Barta bounds for the 6gφ level of ArH¹⁸⁺ at R = 0.5

An electron in ℝ³ has H = −½Δ − 18/r_A − 1/r_B in atomic units, with A and B fixed 0.5 apart. With ξ = (r_A+r_B)/0.5 and η = (r_B−r_A)/0.5, 6gφ is ρ³e^(3iφ)f(ξ)g(η), in cylindrical ρ and φ, where f has one node and g has one node. We enclose its energy E without any integral.

Bounds are rounded outwards (lower ones down, upper ones up). Gaps come from the printed bounds.

For E = −8p², 2r_Ar_B(H−E) acts on fg as the sum of
X = −(ξ²−1)∂² − 8ξ∂ + p²(ξ²−1) − 9.5ξ and Y = −(1−η²)∂² + 8η∂ + p²(1−η²) − 8.5η.
X's second eigenvalue α and Y's second β grow with p and cancel at 6gφ, so α + β ≥ 0 at some p proves E ≥ −8p². Barta's inequality, applied between the nodes, keeps them within the ranges of Xf/f and Yg/g for trial functions with the right numbers of nodes. These ratios have poles unless Xf and Yg vanish at the nodes.

From below, take p = 0.795, t = (ξ−1)/(ξ+1) in [0,1), and f = (ξ+1)^(1.98) e^(−0.795ξ)h(t). Then Xf/f has the term (1.59×5.98 − 9.5)ξ ≥ 0.0082, and the rest is −11.0682 − 9.8604t − [t(1−t)²h″ + (4 − 1.22t − 5.96t²)h′]/h. Put h = (t−0.728)exp(∫v dt) with v ≈ 0.4351, which makes Xf vanish at 0.728. That makes the rest
−7.3139 − 2.4521t + 2.1014t² − 0.1893t³,
whose turning and end values are −7.3139 at t = 0, −8.0722 at 0.64 and −7.8539 at 1. Adding the ξ term's 0.0082, α ≥ −8.064.
Put g = (η−0.2)exp(∫v dη) with v = ℓ + (η−0.2)(−0.01), where ℓ ≈ 0.8333 has the least degree that makes Yg vanish at 0.2. Then Yg/g = 0.6320 − 8.5η − 0.6320η² − (1−η²)(0.6878 − 0.0167η + 0.0001η²) + 8η(0.8353 − 0.01η) − (−8.3533 − 1.6667η + 0.02η²), the last bracket coming from differentiating the factor (η−0.2). That is
8.2976 − 0.1340η − 0.0443η² − 0.0167η³ + 0.0001η⁴,
which runs from 8.4040 at η = −1 to 8.1027 at 1. So β ≥ 8.102, α + β ≥ 0.038, and E ≥ −8(0.795)² ≥ −5.057. Here and below, coefficients are shown rounded, but each step and value uses the exact ones.

From above, take p = 0.782, and f = (ξ+1)^(2.074) e^(−0.782ξ)h(t). Then Xf/f has the term (1.564×6.074 − 9.5)ξ ≤ −0.000264, and the rest is −11.540 − 10.523t − [t(1−t)²h″ + (4 − 0.98t − 6.148t²)h′]/h. Put h = (t−0.7367)exp(∫v dt) with v ≈ 0.574, which makes Xf vanish at 0.7367. That makes the rest
−8.407 − 2.692t + 3.041t² − 0.330t³,
whose turning and end values are −8.407 at t = 0, −9.035 at 0.48 and −8.387 at 1. Adding the ξ term's −0.000264, α ≤ −8.38.
Put g = (η−0.203)exp(∫v dη) with v = ℓ + (η−0.203)(−0.011), where ℓ ≈ 0.847 has the least degree that makes Yg vanish at 0.203. Then Yg/g = 0.612 − 8.5η − 0.612η² − (1−η²)(0.710 − 0.019η + 0.0001η²) + 8η(0.849 − 0.011η) − (−8.366 − 1.694η + 0.022η²)
= 8.267 + 0.006η − 0.012η² − 0.019η³ + 0.0001η⁴,
whose turning and end values are 8.269 at η = −1, 8.264 at −0.58, 8.268 at 0.17 and 8.243 at 1. So β ≤ 8.27, α + β ≤ −0.11, and E ≤ −8(0.782)² ≤ −4.89.

At p = 0.795, α's floor −8.064 becomes −11.08 with the node 0.728 at 0.718 and −11.43 with the node 0.728 at 0.738. At p = 0.795, β's floor 8.102 becomes 5.75 with the node 0.2 at 0.15, 6.26 with the node 0.2 at 0.25 and 8.16 without the coefficient −0.01. A floor can rise here because the certificate's numbers were rounded. Without (ξ+1)^(1.98), Xf/f would fall like −3.14ξ and give no bound.

Tuning p, the nodes and the polynomials in the two exponents, of the listed degrees in t and η, gives these bounds on E. It starts from a fit to the finite-difference results below. The slack is how far the floors lie under α and β at the true p.
degrees | lower | upper | gap/(−E) | slack under α, β | time
1, 1 | −5.02 | −4.90 | 2.4% | 0.04, 0.02 | 90 ms
1, 2 | −5.012 | −4.916 | 1.9% | 0.04, 0.002 | 70 ms
2, 3 | −5.0053 | −5.0018 | 0.070% | 0.004, 6×10⁻⁵ | 90 ms
2, 4 | −5.0053 | −5.0019 | 0.068% | 0.004, 7×10⁻⁶ | 0.1 s
3, 5 | −5.00452 | −5.00417 | 0.0070% | 0.0002, <10⁻⁶ | 0.1 s
4, 7 | −5.004494 | −5.004477 | 0.00034% | 3×10⁻⁵, <10⁻⁶ | 0.1 s
5, 9 | −5.0044878 | −5.0044858 | 4.0×10⁻⁵% | 1×10⁻⁶, <10⁻⁶ | 0.1 s

Finite differences, uncertified, give E ≈ −5.00449 and α = −β ≈ −8.274, with f vanishing at t ≈ 0.730 and g vanishing at η ≈ 0.203.